Ising model on the two-sublattice honeycomb lattice, with J₁, J₃ and h

The infinite two-sublattice honeycomb lattice consists of the integer points (x, y) with x − y ≡ 1 (type A) or 2 (type B) mod 3, with metric R² = x² + xy + y². Each site has a spin σ = ±1, and H = Σ J σᵢσⱼ − Σ h σᵢ, counting each pair once, with couplings labelled by symmetry class.

class | R² | example | pairs per site
1 | 1 | (1,0) to (0,1), A–B | 3/2
3 | 4 | (1,0) to (−1,0), A–B | 3/2

Bound the ground-state energy per site, E₀, for (J₁, J₃, h) = (1, −1, 2), (3, −2, 1), (10, −2, 21), (−8, 4, 1), (−3, 1, 2) and (3, −1, 1).

With spatial averages M = ⟨σ⟩ and C = ⟨σᵢσⱼ⟩, the energy per site is E = (3/2)J₁C₁ + (3/2)J₃C₃ − (1/2)hM_A − (1/2)hM_B. An inequality that holds in every state of a small cluster can be averaged over all the cluster's symmetry images. That makes it a linear constraint on these moments in any configuration, periodic or not. Below, a, b, c, … are the values on a cluster's sites, in order, and brackets give the classes of their pairs. Each step adds a constraint that the last optimum violates, and minimizes E again. The steps were picked from a wider search, with the final certificate known.

For (1, −1, 2), E = −M_A − M_B + (3/2)C₁ − (3/2)C₃. Term by term, E ≥ −5 at the moments (M_A, M_B, C₁, C₃) = (1, 1, −1, 1).
On the pair a (1,0), b (0,1) [types AB; in class 1], L₁ = ⟨(1−a)(1−b)⟩ = 1 − M_A − M_B + C₁ ≥ 0. It was −2 at the last optimum; now linear programming gives E ≥ −3 at (1, −1, −1, 1).
On (−1,0), (1,0) [types BA; in class 3], L₂ = ⟨(1+a)(1−b)⟩ = 1 − M_A + M_B − C₃ ≥ 0. It was −2, but (0, 0, −1, 1) still reaches −3.
On the 4-site cluster a (0,2), b (2,0), c (1,0), d (0,1) [types ABAB; bc, cd, da in class 1; ab in 3], one of a = b, b ≠ c, c ≠ d, d ≠ a must fail. Their failure rates obey (1 − C₃)/2 + 3(1 + C₁)/2 ≥ 1, or L₃ = 2 + 3C₁ − C₃ ≥ 0. It was −2; now E ≥ −8/3 at (1/3, 1/3, −1/3, 1).
On a (1,−1), b (1,0), c (2,0), d (0,1), e (0,2) [types BABBA], add these lines, whose means follow the arrows:
  −b → −M_A
  −(a + c + d) → −3M_B
  3de + ab + bc + bd → 6C₁
  −3ce → −3C₃
  ac + ad − 2cd → 0, in a further class 2′, with R² = 3
Over 2⁵ states the least sum is −5, so L₄ = 5 − M_A − 3M_B + 6C₁ − 3C₃ ≥ 0. It was −4/3; now E ≥ −5/2 at (1/2, 1/2, 0, 1).
The certificate is E + 5/2 = (3/4)L₁ + (1/8)L₂ + (1/8)L₄ + (1 − C₃), in which no term is negative. From above, a search of periodic cells suggests σ = −1 only at (1,0), (1,2), with periods (2,2), (−2,4) (8-site 2×2 cell). Per cell 6 of 12 and 0 of 12 pairs are antiparallel, which matches the optimum, so E₀ = −5/2.
Relative to the ordering energy (a uniformly random configuration’s energy minus this one’s), 5/2, the gap went 100%, 20%, 20%, 6.7%, 0, and dropping one constraint reopens it to 20% (L₁), 6.7% (L₂) or 6.7% (L₄). For general couplings the multipliers are (3h − 3J₁)/4 on L₁, (3J₁ − h)/8 on L₂, (3J₁ − h)/8 on L₄ and (h − 3J₁ − 3J₃)/2 on (1 − C₃). Varying J₃ alone, the proof holds for J₃ ≤ −1/3.

For (3, −2, 1), E = −(1/2)M_A − (1/2)M_B + (9/2)C₁ − 3C₃. With L₁ to L₄, E ≥ −9/2 at (0, 0, −1/3, 1).
The certificate is E + 9/2 = (1/4)L₂ + L₃ + (1/4)L₄ + (1 − C₃). Take σ = −1 only where x + y ≡ 0 mod 2 (4-site cell). Per cell 4 of 6 and 0 of 6 pairs are antiparallel, which matches the optimum, so E₀ = −9/2.
Relative to the ordering energy, 9/2, dropping one constraint reopens the gap to 7.4% (L₂), 44% (L₃) or 7.4% (L₄). The simpler choice of σ = −1 on type A and σ = +1 on type B has moments (−1, 1, −1, −1), so the certificate's nonzero terms are L₂ = 4 and 1 − C₃ = 2, and it lies (1/4)·4 + 2 = 3 above the lower bound.

For (10, −2, 21), E = −(21/2)M_A − (21/2)M_B + 15C₁ − 3C₃. With L₁ to L₄, E ≥ −57/4 at (1/2, 0, −1/2, 1/2).
On a (1,0), b (2,0), c (−1,1), d (0,1), e (0,2) [types ABABA], add:
  −(a + c + e) → −3M_A
  −d → −M_B
  3ab + ad + cd + de → 6C₁
  −3be → −3C₃
  ac + ce − 2ae → 0, in a further class 2, with R² = 3
Over 2⁵ states the least sum is −5, so L₅ = 5 − 3M_A − M_B + 6C₁ − 3C₃ ≥ 0. It was −1; now E ≥ −69/5 at (1/5, 1/5, −3/5, 1/5).
On the centred triangle a (−1,0), b (2,0), c (0,1), d (−1,3) [types BBBB; ac, bc, cd in 2′; ab, ad, bd in a further class 5′, with R² = 9], ⟨(a+b−c+d−1)²⟩ = 5 − 4M_B − 6C₂′ + 6C₅′ ≥ 1, as the sum is odd, so 2 − 2M_B − 3C₂′ + 3C₅′ ≥ 0. On a (1,−1), b (−1,0), c (1,0), d (2,0), e (0,1) [types BBABB; ac, cd, ce in 1; ab, ad, ae, be, de in 2′; bc in 3; bd in 5′], ⟨(a−b+2c+d+e−1)²⟩ = 9 − 4M_A − 4M_B + 12C₁ − 4C₃ + 2C₂′ − 2C₅′ ≥ 1, so 4 − 2M_A − 2M_B + 6C₁ − 2C₃ + C₂′ − C₅′ ≥ 0. Adding these two with weights 1 and 3 cancels C₂′ and C₅′ and leaves 14 − 6M_A − 8M_B + 18C₁ − 6C₃ ≥ 0, or L₆ = 7 − 3M_A − 4M_B + 9C₁ − 3C₃ ≥ 0. It was −2/5; now E ≥ −41/3 at (1/3, 1/3, −1/3, 5/9).
The certificate is E + 41/3 = 8L₁ + (1/4)L₄ + (5/12)L₅ + (1/3)L₆. Take σ = −1 only at (0,−1), (1,0), (5,0), (−1,1), (1,2), (0,4), with periods (3,3), (−3,6) (18-site 3×3 cell). Per cell 18 of 27 and 6 of 27 pairs are antiparallel, which matches the optimum, so E₀ = −41/3.
Relative to the ordering energy, 41/3, the gap went 4.3%, 0.98%, 0, and dropping one constraint reopens it to 68% (L₁), 0.98% (L₄), 1.5% (L₅) or 0.98% (L₆). As M_A = 1/3 − L₁ − (1/3)L₅ + (1/3)L₆, any configuration within ε of E₀ has 1/3 − (4/5)ε ≤ M_A ≤ 1/3 + ε.

For (−8, 4, 1), E = −(1/2)M_A − (1/2)M_B − 12C₁ + 6C₃. With L₁ to L₆, E ≥ −19 at (1, 1, 1, −1).
On the sites of L₂, L₇ = ⟨(1−a)(1−b)⟩ = 1 − M_A − M_B + C₃ ≥ 0. It was −2; now E ≥ −18 at (1, −1, 1, −1).
On a (0,2), b (0,1), c (1,0), d (2,0) [types ABAB; ab, bc, cd in 1; da in 3], one of a = b, b = c, c = d, d ≠ a must fail. Their failure rates obey 3(1 − C₁)/2 + (1 + C₃)/2 ≥ 1, or L₈ = 2 − 3C₁ + C₃ ≥ 0. It was −2; now E ≥ −10 at (1, −1, 1/3, −1).
The certificate is E + 10 = (1/2)L₇ + 4L₈ + (3/2)(1 + C₃). Take σ = −1 only where x − y ≡ 1, 2 mod 6 (4-site cell). Per cell 2 of 6 and 6 of 6 pairs are antiparallel, and the moments are (0, 0, 1/3, −1), so E₀ = −10.
Relative to the ordering energy, 10, the gap went 90%, 80%, 0, and dropping one constraint reopens it to 6.7% (L₇) or 80% (L₈). The simpler choice of σ = +1 everywhere has moments (1, 1, 1, 1), so the certificate's nonzero term is 1 + C₃ = 2, and it lies (3/2)·2 = 3 above the lower bound.

For (−3, 1, 2), E = −M_A − M_B − (9/2)C₁ + (3/2)C₃. With L₁ to L₈, E ≥ −5 at (1, 1, 1, 1).
The certificate is E + 5 = L₇ + (1/2)L₈ + 3(1 − C₁). Take σ = +1 everywhere. Per cell 0 of 3 and 0 of 3 pairs are antiparallel, which matches the optimum, so E₀ = −5.
Relative to the ordering energy, 5, dropping one constraint reopens the gap to 20% (L₈). Dropping just L₇ costs nothing. For general couplings the multipliers are h/2 on L₇, (3J₃ − h)/2 on L₈, 0 on (1 − M_A) and (3h − 3J₁ − 9J₃)/2 on (1 − C₁). Varying h alone, the proof holds for 0 ≤ h ≤ 3.

For (3, −1, 1), E = −(1/2)M_A − (1/2)M_B + (9/2)C₁ − (3/2)C₃. With L₁ to L₈, E ≥ −19/6 at (1/3, 0, −2/3, 0).
On a cluster of 16 sites, optimized weights (not listed), checked on all 2¹⁶ states, give L₉ = 32 − 12M_A − 10M_B + 45C₁ − 15C₃ ≥ 0. It was −2; now E ≥ −28/9 at (−1/9, 1/3, −7/9, −1/3).
The certificate is E + 28/9 = (11/12)L₃ + (1/18)L₆ + (1/36)L₉. Take σ = −1 only at (0,−7), (2,−6), (3,−5), (0,−4), (4,−4), (−2,−3), (1,−3), (5,−3), (−1,−2), (2,−2), (−3,−1), (0,−1), (3,−1), (7,−1), (−2,0), (1,0), (4,0), (−6,1), (−4,1), (−1,1), (2,1), (6,1), (8,1), (−3,2), (0,2), (4,2), (−5,3), (−2,3), (2,3), (5,3), (−4,4), (0,4), (3,4), (−2,5), (1,5), (4,5), (−1,6), (2,6), (0,7), (1,8), (2,9), (0,10), with periods (−6,12), (9,6) (96-site cell). Per cell 126 of 144 and 94 of 144 pairs are antiparallel, and the moments are (1/8, 1/8, −3/4, −11/36), so −28/9 ≤ E₀ ≤ −73/24. The gap, (11/12)·(1/18) + (1/18)·(7/24) + (1/36)·(1/12) = 5/72, comes from L₃ = 1/18, L₆ = 7/24 and L₉ = 1/12. The search did not close it.
Relative to the ordering energy, 73/24, the gap went 4.1%, 2.3%, and dropping one constraint widens it to 45% (L₃), 2.7% (L₆) or 4.1% (L₉). The simpler choice of σ = −1 on type A and σ = +1 on type B has moments (−1, 1, −1, −1), so the certificate's nonzero term is L₉ = 4, and it lies (1/36)·4 = 1/9 above the lower bound.

The searches whose results were kept took 3 s.